Testing the correlations of five spins 1

Let Cᵢⱼ = ⟨Sᵢ·Sⱼ⟩, with ħ = 1. Does any state have these values?
  (a) C₁₂ = −0.8, C₁₃ = −0.9, C₁₄ = −1, C₁₅ = −0.7, C₂₃ = −0.4, C₂₄ = −0.6, C₂₅ = 0, C₃₄ = 0.1, C₃₅ = 0.1, C₄₅ = −1.1
  (b) C₁₂ = −0.3, C₁₃ = −1.9, C₁₄ = 0, C₁₅ = −0.1, C₂₃ = −0.2, C₂₄ = −1.6, C₂₅ = −0.3, C₃₄ = 0, C₃₅ = −0.1, C₄₅ = −0.7
  (c) C₁₂ = −1.1, C₁₃ = −0.6, C₁₄ = −0.1, C₁₅ = 0.6, C₂₃ = −0.1, C₂₄ = −0.1, C₂₅ = −1.2, C₃₄ = −1.8, C₃₅ = −0.2, C₄₅ = −0.7

(a) Each lies in a pair's range, [−2, 1]. The total spin S of a group fixes Σ Sᵢ·Sⱼ over its pairs at [S(S+1) − Σ s(s+1)]/2, and two groups with largest spins a ≥ b have a scalar product of at least −b(a + 1). So sums of C have floors, which the tables test on each group of sites.

For three sites, the sum over all pairs is at least (0 − 3·2)/2, at S = 0. The sum from each site in turn to the rest, such as C₁₂ + C₁₃, is at least (−1)·3.
sites | all pairs ≥ −3 | each site with the rest ≥ −3
1 2 3 | −2.1 | −1.7, −1.2, −1.3
1 2 4 | −2.4 | −1.8, −1.4, −1.6
1 2 5 | −1.5 | −1.5, −0.8, −0.7
1 3 4 | −1.8 | −1.9, −0.8, −0.9
1 3 5 | −1.5 | −1.6, −0.8, −0.6
1 4 5 | −2.8 | −1.7, −2.1, −1.8
2 3 4 | −0.9 | −1, −0.3, −0.5
2 3 5 | −0.3 | −0.4, −0.3, 0.1
2 4 5 | −1.7 | −0.6, −1.7, −1.1
3 4 5 | −0.9 | 0.2, −1, −1

For four sites, the sum over all pairs is at least (0 − 4·2)/2, at S = 0. The sum from each site in turn to the rest, such as C₁₂ + C₁₃ + C₁₄, is at least (−1)·4. The three ways of splitting them into two pairs give sums such as C₁₃ + C₁₄ + C₂₃ + C₂₄, of at least (−2)·3.
sites | all pairs ≥ −4 | each site with the rest ≥ −4 | two against two ≥ −6
1 2 3 4 | −3.6 | −2.7, −1.8, −1.2, −1.5 | −2.9, −2.1, −2.2
1 2 3 5 | −2.7 | −2.4, −1.2, −1.2, −0.6 | −2, −1.8, −1.6
1 2 4 5 | −4.2 | −2.5, −1.4, −2.7, −1.8 | −2.3, −3.2, −2.9
1 3 4 5 | −3.5 | −2.6, −0.7, −2, −1.7 | −1.5, −2.6, −2.9
2 3 4 5 | −1.9 | −1, −0.2, −1.6, −1 | −0.4, −1.4, −2

So no state has them: C₁₂ + C₁₄ + C₁₅ + C₂₄ + C₂₅ + C₄₅ = −0.8 − 1 − 0.7 − 0.6 − 1.1 = −4.2 is 5.0% beyond its floor.

(b) Each lies in a pair's range, [−2, 1].

sites | all pairs ≥ −3 | each site with the rest ≥ −3
1 2 3 | −2.4 | −2.2, −0.5, −2.1
1 2 4 | −1.9 | −0.3, −1.9, −1.6
1 2 5 | −0.7 | −0.4, −0.6, −0.4
1 3 4 | −1.9 | −1.9, −1.9, 0
1 3 5 | −2.1 | −2, −2, −0.2
1 4 5 | −0.8 | −0.1, −0.7, −0.8
2 3 4 | −1.8 | −1.8, −0.2, −1.6
2 3 5 | −0.6 | −0.5, −0.3, −0.4
2 4 5 | −2.6 | −1.9, −2.3, −1
3 4 5 | −0.8 | −0.1, −0.7, −0.8

sites | all pairs ≥ −4 | each site with the rest ≥ −4 | two against two ≥ −6
1 2 3 4 | −4 | −2.2, −2.1, −2.1, −1.6 | −3.7, −0.5, −3.8
1 2 3 5 | −2.9 | −2.3, −0.8, −2.2, −0.5 | −2.5, −0.7, −2.6
1 2 4 5 | −3 | −0.4, −2.2, −2.3, −1.1 | −2, −2.7, −1.3
1 3 4 5 | −2.8 | −2, −2, −0.7, −0.9 | −0.2, −2.7, −2.7
2 3 4 5 | −2.9 | −2.1, −0.3, −2.3, −1.1 | −2, −1.2, −2.6

For five sites, the sum over all pairs is at least (0 − 5·2)/2, at S = 0. The sum from each site in turn to the rest, such as C₁₂ + C₁₃ + C₁₄ + C₁₅, is at least (−1)·5.
sites | all pairs ≥ −5 | each site with the rest ≥ −5
1 2 3 4 5 | −5.2 | −2.3, −2.4, −2.2, −2.3, −1.2

So no state has them: C₁₂ + C₁₃ + C₁₄ + C₁₅ + C₂₃ + C₂₄ + C₂₅ + C₃₄ + C₃₅ + C₄₅ = −0.3 − 1.9 − 0.1 − 0.2 − 1.6 − 0.3 − 0.1 − 0.7 = −5.2 is 4.0% beyond its floor.

(c) Each lies in a pair's range, [−2, 1].

sites | all pairs ≥ −3 | each site with the rest ≥ −3
1 2 3 | −1.8 | −1.7, −1.2, −0.7
1 2 4 | −1.3 | −1.2, −1.2, −0.2
1 2 5 | −1.7 | −0.5, −2.3, −0.6
1 3 4 | −2.5 | −0.7, −2.4, −1.9
1 3 5 | −0.2 | 0, −0.8, 0.4
1 4 5 | −0.2 | 0.5, −0.8, −0.1
2 3 4 | −2 | −0.2, −1.9, −1.9
2 3 5 | −1.5 | −1.3, −0.3, −1.4
2 4 5 | −2 | −1.3, −0.8, −1.9
3 4 5 | −2.7 | −2, −2.5, −0.9

sites | all pairs ≥ −4 | each site with the rest ≥ −4 | two against two ≥ −6
1 2 3 4 | −3.8 | −1.8, −1.3, −2.5, −2 | −0.9, −3.1, −3.6
1 2 3 5 | −2.6 | −1.1, −2.4, −0.9, −0.8 | −1.3, −0.8, −3.1
1 2 4 5 | −2.6 | −0.6, −2.4, −0.9, −1.3 | −0.8, −1.3, −3.1
1 3 4 5 | −2.8 | −0.1, −2.6, −2.6, −0.3 | −1.5, −2.5, −1.6
2 3 4 5 | −4.1 | −1.4, −2.1, −2.6, −2.1 | −3.3, −3.8, −1.1

So no state has them: C₂₃ + C₂₄ + C₂₅ + C₃₄ + C₃₅ + C₄₅ = −0.1 − 0.1 − 1.2 − 1.8 − 0.2 − 0.7 = −4.1 is 2.5% beyond its floor.